Weighted cluster bounds for the Hubbard model on a two-dimensional net with triangles, four-rings and four sites per cell at n = 1

Spin-½ electrons move on an infinite two-dimensional lattice with sites A, B, C and D in each cell. Each cell's bonds, with the far end's cell offset in brackets, are of four types:
  α: A–B, A–C
  β: A–D
  γ: B–C
  δ: D–D(0,1), D–D(1,1)
Coordination numbers are 3 for A, 2 for B and C, and 5 for D.

  H = −Σ_bonds t T_ij + Σ_sites U d_i,

with T_ij = Σ_σ (c†_iσ c_jσ + h.c.), n_i = n_i↑ + n_i↓ and d_i = n_i↑ n_i↓. Here t = 1 and U = 2. There is n = 1 electron per site, and e is the ground-state energy per site. How well do clusters of 2 to 8 sites, and stars, bound e from below?

Bounds are rounded outwards (lower ones down, upper ones up), and levels are rounded down unless marked “about”. Unless stated otherwise, gaps and percentages come from the printed numbers.

Single bonds. Sharing each site's terms equally among its bonds writes H − μ Σ n_i, with μ = 1, as a sum of two-site operators h.
  α, 2 per cell (1 = A, 2 = B): h = −T_12 + (2/3) d_1 + d_2 − (1/3) n_1 − 0.5 n_2. With N = 0 to 4 electrons the lowest levels are 0, −5/12 − (1/12)√145 ≥ −1.4202, −5/12 − (1/12)√601 ≥ −2.4597, −5/12 − (1/12)√145 ≥ −1.4202 and 0.
  β, 1 per cell (1 = A, 2 = D): h = −T_12 + (2/3) d_1 + 0.4 d_2 − (1/3) n_1 − 0.2 n_2. The levels are 0, −4/15 − (1/15)√226 ≥ −1.2689, −4/15 − (2/15)√229 ≥ −2.2844, −4/15 − (1/15)√226 ≥ −1.2689 and 0.
  γ, 1 per cell (1 = B, 2 = C): h = −T_12 + (d_1 + d_2) − 0.5(n_1 + n_2). The levels are 0, −1.5, −0.5 − 0.5√17 ≥ −2.5616, −1.5 and 0.
  δ, 2 per cell (1 = D, 2 = D): h = −T_12 + 0.4(d_1 + d_2) − 0.2(n_1 + n_2). The levels are 0, −1.2, −0.2 − 0.2√101 ≥ −2.2100, −1.2 and 0.
A cell has ⟨Σ n_i⟩ = 4, so e ≥ [2 × (−2.4597) − 2.2844 − 2.5616 + 2 × (−2.21) + 1 × 4]/4 ≥ −2.5464.

Stars. Give each site its own terms, with μ = 1, and half of each of its bonds. Its neighbours then enter through a single orbital 2, with hopping ½√(Σt²).
  A: Σt² = 3 × 1², so h = −√0.75 T_12 + 2 d_1 − n_1, with lowest levels 0, −1.5, −0.5 − 0.5√13 ≥ −2.3028, −1.5 and 0 for N = 0 to 4.
  B and C: Σt² = 2 × 1², so h = −√0.5 T_12 + 2 d_1 − n_1, with lowest levels 0, −0.5 − 0.5√3 ≥ −1.3661, −2, −0.5 − 0.5√3 ≥ −1.3661 and 0 for N = 0 to 4.
  D: Σt² = 5 × 1², so h = −√1.25 T_12 + 2 d_1 − n_1, with lowest levels 0, −0.5 − 0.5√6 ≥ −1.7248, −0.5 − 0.5√21 ≥ −2.7913, −0.5 − 0.5√6 ≥ −1.7248 and 0 for N = 0 to 4.
So e ≥ [−2.3028 + 2 × (−2.0000) − 2.7913 + 1 × 4]/4 ≥ −1.2736.

Upper bounds come from trial states. Uncorrelated sites, filled at random so as to minimize just the on-site terms, have energy 0. A Hartree–Fock state (local spins up to 0.17, hardly any net spin) gives e ≤ −0.9059. Separate strips holding 17/18 of the bonds, in matrix-product states of bond dimension 120, give e ≤ −0.9266. A gap is the distance from a lower bound to −0.9266, relative to the energy 0.9266 gained over the uncorrelated sites.

Anderson's clusters. Averaging a ground state over the lattice's symmetries keeps its energy and gives equivalent terms equal means. The equivalent sites are B ~ C. So if a cluster operator h has the same total coefficient, for each type of term, as one cell of H − μ Σ n_i, then 4e − 4μ = ⟨h⟩, which is at least the lowest level λ of h over all sectors of particle number and Sᶻ. Each bound has its own best μ, and a cluster's means refer to a mixture of the lowest states of h with the right density. Several clusters (I, II, …) may share h, and then their λ add. In equal sharing, each of them counts once for every symmetric copy that it has per cell. The table gives the lower bound on e when each total is shared equally, and when the shares are optimized. Sites are named by position, so B10 is site B of cell (1,0).
row | sites | shape | bonds | largest sector | equal weights | optimized | gap | seconds
(a) | A00 B00 C00; A00 D00 D01 | triangle; path | 2α 1γ; 1β 1δ | 9 | −1.5807 | −1.4802 | 60% | 0.1
(b) | A00 B00 C00 D00; D00 D01 D11 D12 | triangle, one dangling site; 4-ring | 2α 1β 1γ; 4δ | 36 | −1.2822 | −1.2821 | 38% | <0.1
(c) | A00 B00 C00 D00; A00 B00 D00 D01 | triangle, one dangling site; path | 2α 1β 1γ; 1α 1β 1δ | 36 | −1.9962 | −1.4742 | 59% | 0.2
(d) | A00 B00 C00 D00 D01 | triangle, two dangling sites | 2α 1β 1γ 1δ | 100 | −1.4469 | −1.4460 | 56% | <0.1
(e) | A00 B00 C00 D00 A01 D01 | triangle, three dangling sites | 2α 2β 1γ 1δ | 400 | −1.4764 | −1.4296 | 54% | 0.3
(f) | A00 B00 C00 D00 D01 D11 | triangle, three dangling sites | 2α 1β 1γ 2δ | 400 | −1.2091 | −1.1899 | 28% | 0.2
(g) | A00 B00 C00 D00 D01 D11 D12 | triangle, 4-ring | 2α 1β 1γ 4δ | 1225 | −1.2086 | −1.1485 | 24% | 0.8
(h) | D00 A01 B01 C01 D01 D02 D12 | triangle, four dangling sites | 2α 1β 1γ 3δ | 1225 | −1.1156 | −1.0806 | 17% | 1
(i) | A00 B00 C00 D00 A01 B01 C01 D01 | two triangles | 4α 2β 2γ 1δ | 4900 | −1.4253 | −1.4253 | 54% | 2
With equal weights (c), (d), (e) and (i) each lose to some smaller cluster. Optimized, (h) with 7 sites beats every equal-weight row. At equal size, optimized (h) beats (g) despite having fewer bonds.

Number the sites as listed, from 1. Row (a) has bonds α 12 13, γ 23 in I and β 12, δ 23 in II. Its optimized weights, at μ = 1.56, round to
  h on I = −2(T_12 + T_13)/2 − T_23 + 1.92 d_1 + 4(d_2 + d_3)/2 − 1.54 n_1 − 3.12(n_2 + n_3)/2.
  h on II = −T_12 − 2 T_23 + 0.08 d_1 + 1.82 d_2 + 0.18 d_3 − 0.02 n_1 − 1.26 n_2 − 0.3 n_3.
With 0, 1, 2, … electrons the lowest levels are about 0.00, −3.55, −6.576, −6.581, −6.24, −4.84, −3.40 on I; 0.00, −3.05, −5.52, −5.580, −5.578, −3.58, −1.08 on II. The proved minima give e ≥ [−6.5810 − 5.5801 + 1.56 × 4]/4 ≥ −1.4803. A separate certificate, not shown, has less rounded coefficients, and its own minima over all particle numbers give −1.4802.

Row (b) has bonds α 12 13, β 14, γ 23 in I and δ 12 13 24 34 in II. Its optimized weights, at μ = 1.49, round to
  h on I = −2(T_12 + T_13)/2 − T_14 − T_23 + 2 d_1 + 4(d_2 + d_3)/2 + 0.54 d_4 − 1.49 n_1 − 2.98(n_2 + n_3)/2 − 0.37 n_4.
  h on II = −2(T_12 + T_13 + T_24 + T_34)/4 + 1.46(d_1 + d_2 + d_3 + d_4)/4 − 1.12(n_1 + n_2 + n_3 + n_4)/4.
The levels are about 0.00, −3.60, −6.70, −7.57, −8.218, −7.76, −6.56, −5.05, −3.14 on I; 0.00, −1.28, −2.48, −2.67, −2.871, −2.867, −2.868, −1.87, −0.78 on II. The proved minima give e ≥ [−8.2181 − 2.8712 + 1.49 × 4]/4 ≥ −1.2824. A separate certificate with less rounded coefficients gives −1.2821.

Row (f) has bonds α 12 13, β 14, γ 23, δ 45 46. Its optimized weights, at μ = 1.61, round to
  h = −2(T_12 + T_13)/2 − T_14 − T_23 − 2(T_45 + T_46)/2 + 2 d_1 + 4(d_2 + d_3)/2 + 2 d_4 − 1.61 n_1 − 3.22(n_2 + n_3)/2 − 1.61 n_4.
The levels are about 0.00, −3.83, −7.25, −9.50, −11.199, −11.199, −11.199, −11.199, −10.93, −10.21, −8.88, −7.08, −4.88. The proved minimum gives e ≥ [−11.1995 + 1.61 × 4]/4 ≥ −1.1899.

Row (h) has bonds α 23 24, β 25, γ 34, δ 15 56 57. In its certificate, at μ = 1.63, h is the sum over rows of the coefficient times the average of the operators.
operators | equal share | mean at equal shares (uncertified) | optimized coefficient, rounded
d_i on D, total 2:
  d_1, d_6, d_7 | 3/4 | 0.17 | 0
  d_5 | 1/4 | 0.25 | 2
n_i on D, total −1.63:
  n_1, n_6, n_7 | 3/4 | 1.10 | 0
  n_5 | 1/4 | 1.03 | −1.63
The terms that leave no choice add −2(T_23 + T_24)/2 − T_25 − T_34 − 2(T_15 + T_56 + T_57)/3 + 2 d_2 + 4(d_3 + d_4)/2 − 1.63 n_2 − 3.26(n_3 + n_4)/2.
The levels are about 0.00, −3.83, −7.23, −9.34, −10.841, −10.842, −10.842, −10.842, −10.842, −10.842, −10.60, −10.04, −8.73, −7.11, −5.04. The proved minimum gives e ≥ [−10.8425 + 1.63 × 4]/4 ≥ −1.0807. A separate certificate with less rounded coefficients gives −1.0806. Equal weights let ⟨d_5⟩ exceed ⟨d_1⟩ by 0.08, and the optimum brings both to about 0.29.

Reweighting (h) gains 0.0350, or 19% of its gap at equal weights. By the unrounded bounds of separate runs, reweighting only d_i gives 5% of that gain and only n_i gives 3%.

The gap 0.1540 of (h) splits among the terms of H by the difference of their uncertified means:
term | coefficient per site | mean in the bound | in the best trial state | part of the gap
T_ij on α bonds | −0.5 | 0.643 | 0.656 | −0.007
T_ij on β bonds | −0.25 | 0.972 | 1.405 | −0.108
T_ij on γ bonds | −0.25 | 1.6093 | 1.6088 | 0.0001
T_ij on δ bonds | −0.5 | 0.942 | 0.422 | 0.260
d_i on A | 0.5 | 0.195 | 0.203 | 0.004
d_i on B and C | 1 | 0.113 | 0.114 | 0.001
d_i on D | 0.5 | 0.292 | 0.300 | 0.004

Result: −1.0806 ≤ e ≤ −0.9266, a gap of 17%. The lower bound comes from the separate certificate for row (h). The best mean-field energy found, −0.9059, is too high by 0.0207 to 0.1747.